Excited levels of a Martin-type power law for strangeonium, bounded by tangent power laws

In the continuum in three dimensions, H = −2∇² + V(r), in GeV and GeV⁻¹, for two quarks of mass 0.5, with V(r) = 7r^(1/10) − 8. A level (n,ℓ) has n radial nodes and angular momentum ℓ. Bound (0,5), (1,4), (3,1), (0,6), (1,5), (3,4), (6,0), (0,12) and (0,20), with errors relative to each level's kinetic energy.

Bounds are rounded outwards (lower ones down, upper ones up). Errors and gaps come from the printed numbers.

Here V′ = 0.7/r^(9/10) is positive, and V″ = −0.63/r^(19/10). If V is a convex function of h(r), each tangent c + a h lies below V and bounds every level from below, by min–max. Concavity gives upper bounds. Any contact radius t is valid. The tables round the best t, and give the tangent's a and c, the level in the potential a h, and the bound that results. Errors are measured from the middle of the node count's intervals, in the last table.

For h = −1/r, rV″ + 2V′ = 0.77/r^(9/10) is positive, so V is convex in h. Then a = 0.7t^(11/10) and c = 7.7t^(1/10) − 8. The Coulomb levels give E ≥ c − 0.125a²/N², with N = n + ℓ + 1. This is best where t³V′ = 0.7t^(21/10) equals 4N².
level | N | t | a | c | level of a h | lower | error
(0,5) | 6 | 12.6 | 11.36333 | 1.9204 | −0.4484 | 1.472 | 7.4%
(1,4) | 6 | 12.6 | 11.36333 | 1.9204 | −0.4484 | 1.472 | 22%
(3,1) | 5 | 10.6 | 9.3958 | 1.75037 | −0.44141 | 1.308 | 61%
(0,6) | 7 | 14.6 | 13.362 | 2.0676 | −0.4555 | 1.612 | 6.4%
(1,5) | 7 | 14.6 | 13.362 | 2.0676 | −0.4555 | 1.612 | 19%
(3,4) | 8 | 16.6 | 15.39 | 2.1977 | −0.4626 | 1.735 | 38%
(6,0) | 7 | 14.6 | 13.362 | 2.0676 | −0.4555 | 1.612 | 80%
(0,12) | 13 | 26 | 25.21 | 2.6657 | −0.4701 | 2.195 | 3.6%
(0,20) | 21 | 42 | 42.724 | 3.1896 | −0.5174 | 2.672 | 2.2%

For h = r², rV″ − V′ = −1.33/r^(9/10) is negative, so V is concave in h. Then a = 0.35/t^(19/10) and c = 6.65t^(1/10) − 8. The oscillator gives E ≤ c + M√(2a), with M = 4n + 2ℓ + 3. This is best where t³V′ = 0.7t^(21/10) equals M².
level | M | t | a | c | level of a h | upper | error
(0,5) | 13 | 13.6 | 0.0024567 | 0.6333 | 0.9112 | 1.545 | 8.7%
(1,4) | 15 | 15.6 | 0.0018929 | 0.7525 | 0.9229 | 1.676 | 23%
(3,1) | 17 | 17.6 | 0.001505 | 0.8588 | 0.9327 | 1.792 | 45%
(0,6) | 15 | 15.6 | 0.0018929 | 0.7525 | 0.9229 | 1.676 | 7.6%
(1,5) | 17 | 17.6 | 0.001505 | 0.8588 | 0.9327 | 1.792 | 20%
(3,4) | 23 | 23 | 0.0009053 | 1.0990 | 0.9787 | 2.078 | 34%
(6,0) | 27 | 27 | 0.0006675 | 1.2461 | 0.9865 | 2.233 | 50%
(0,12) | 27 | 27 | 0.0006675 | 1.2461 | 0.9865 | 2.233 | 4.2%
(0,20) | 43 | 43 | 0.00027573 | 1.6865 | 1.0098 | 2.697 | 2.7%

For h = ln r, rV″ + V′ = 0.07/r^(9/10) is positive, so V is convex in h. Then a = 0.7t^(1/10) and c = −8 + 7t^(1/10) − 0.7t^(1/10) ln(t). By scaling, E ≥ c + a[ε − ½ ln(0.5a)], where ε is a node-count bound for −∇² + ln r.
level | ε | t | a | c | level of a h | lower | error
(0,5) | 2.6726 | 13.1 | 0.905368 | −1.27548 | 2.77847 | 1.5029 | 0.59%
(1,4) | 2.7415 | 13.9 | 0.910751 | −1.28949 | 2.85504 | 1.5655 | 1.6%
(3,1) | 2.7455 | 14 | 0.91140 | −1.2912 | 2.8604 | 1.569 | 3.9%
(0,6) | 2.8219 | 15 | 0.917714 | −1.30808 | 2.94715 | 1.6390 | 0.50%
(1,5) | 2.8809 | 15.9 | 0.923077 | −1.32276 | 3.01615 | 1.6933 | 1.4%
(3,4) | 3.1068 | 19.7 | 0.94307 | −1.3802 | 3.2844 | 1.904 | 2.7%
(6,0) | 3.1791 | 21 | 0.94912 | −1.3984 | 3.3711 | 1.972 | 4.7%
(0,12) | 3.4274 | 27 | 0.973272 | −1.47502 | 3.68629 | 2.2112 | 0.28%
(0,20) | 3.9009 | 42 | 1.017239 | −1.629714 | 4.312002 | 2.68228 | 0.17%

For h = √r, rV″ + V′/2 = −0.28/r^(9/10) is negative, so V is concave in h. Then a = 1.4/t^(2/5) and c = 5.6t^(1/10) − 8. By scaling, E ≤ c + 2ε(0.5a)^(4/5), where ε is a node-count bound for −∇² + √r.
level | ε | t | a | c | level of a h | upper | error
(0,5) | 3.4425 | 13.2 | 0.498768 | −0.75155 | 2.26672 | 1.5152 | 2.1%
(1,4) | 3.5728 | 14.4 | 0.48171 | −0.6882 | 2.2879 | 1.600 | 5.9%
(3,1) | 3.6474 | 15.2 | 0.47140 | −0.64856 | 2.29563 | 1.648 | 13%
(0,6) | 3.6516 | 15.2 | 0.471401 | −0.64856 | 2.29827 | 1.6498 | 1.8%
(1,5) | 3.7705 | 16.4 | 0.45729 | −0.5925 | 2.3161 | 1.724 | 5.2%
(3,4) | 4.1727 | 21 | 0.41423 | −0.4071 | 2.3682 | 1.962 | 9.6%
(6,0) | 4.3647 | 23 | 0.39943 | −0.3377 | 2.4061 | 2.069 | 16%
(0,12) | 4.6426 | 27 | 0.374613 | −0.21382 | 2.43127 | 2.2175 | 1.0%
(0,20) | 5.6054 | 42 | 0.3139267 | 0.13791 | 2.54844 | 2.6864 | 0.63%

A validated node count gives the true levels. They are shown with the gap between the best bounds above and the uncertified kinetic energy and mean radius:
level | E between | envelope gap | ⟨T⟩ | ⟨r⟩
(0,5) | 1.50557 and 1.50558 | 2.7% | 0.453 | 13.4
(1,4) | 1.57290 and 1.57291 | 7.6% | 0.456 | 15.0
(3,1) | 1.5866 and 1.5867 | 17% | 0.457 | 16.1
(0,6) | 1.64131 and 1.64132 | 2.4% | 0.459 | 15.4
(1,5) | 1.69990 and 1.69991 | 6.6% | 0.462 | 16.9
(3,4) | 1.9166 and 1.9167 | 12% | 0.472 | 22.0
(6,0) | 1.9945 and 1.9946 | 20% | 0.476 | 24.7
(0,12) | 2.21256 and 2.21257 | 1.3% | 0.486 | 27.1
(0,20) | 2.683168 and 2.683169 | 0.81% | 0.509 | 42.4

Of the eight steps between these levels in order of energy, the envelopes prove (0,5) < (1,4), (0,6) < (1,5), (1,5) < (3,4), (3,4) < (6,0), (6,0) < (0,12) and (0,12) < (0,20). Convexity in −1/r itself (Baumgartner–Grosse–Martin) puts (1,4) above (0,5) and (1,5) above (0,6), in fact by 0.067 and 0.059. Concavity in r² puts (1,4) below (0,6), in fact by 0.068.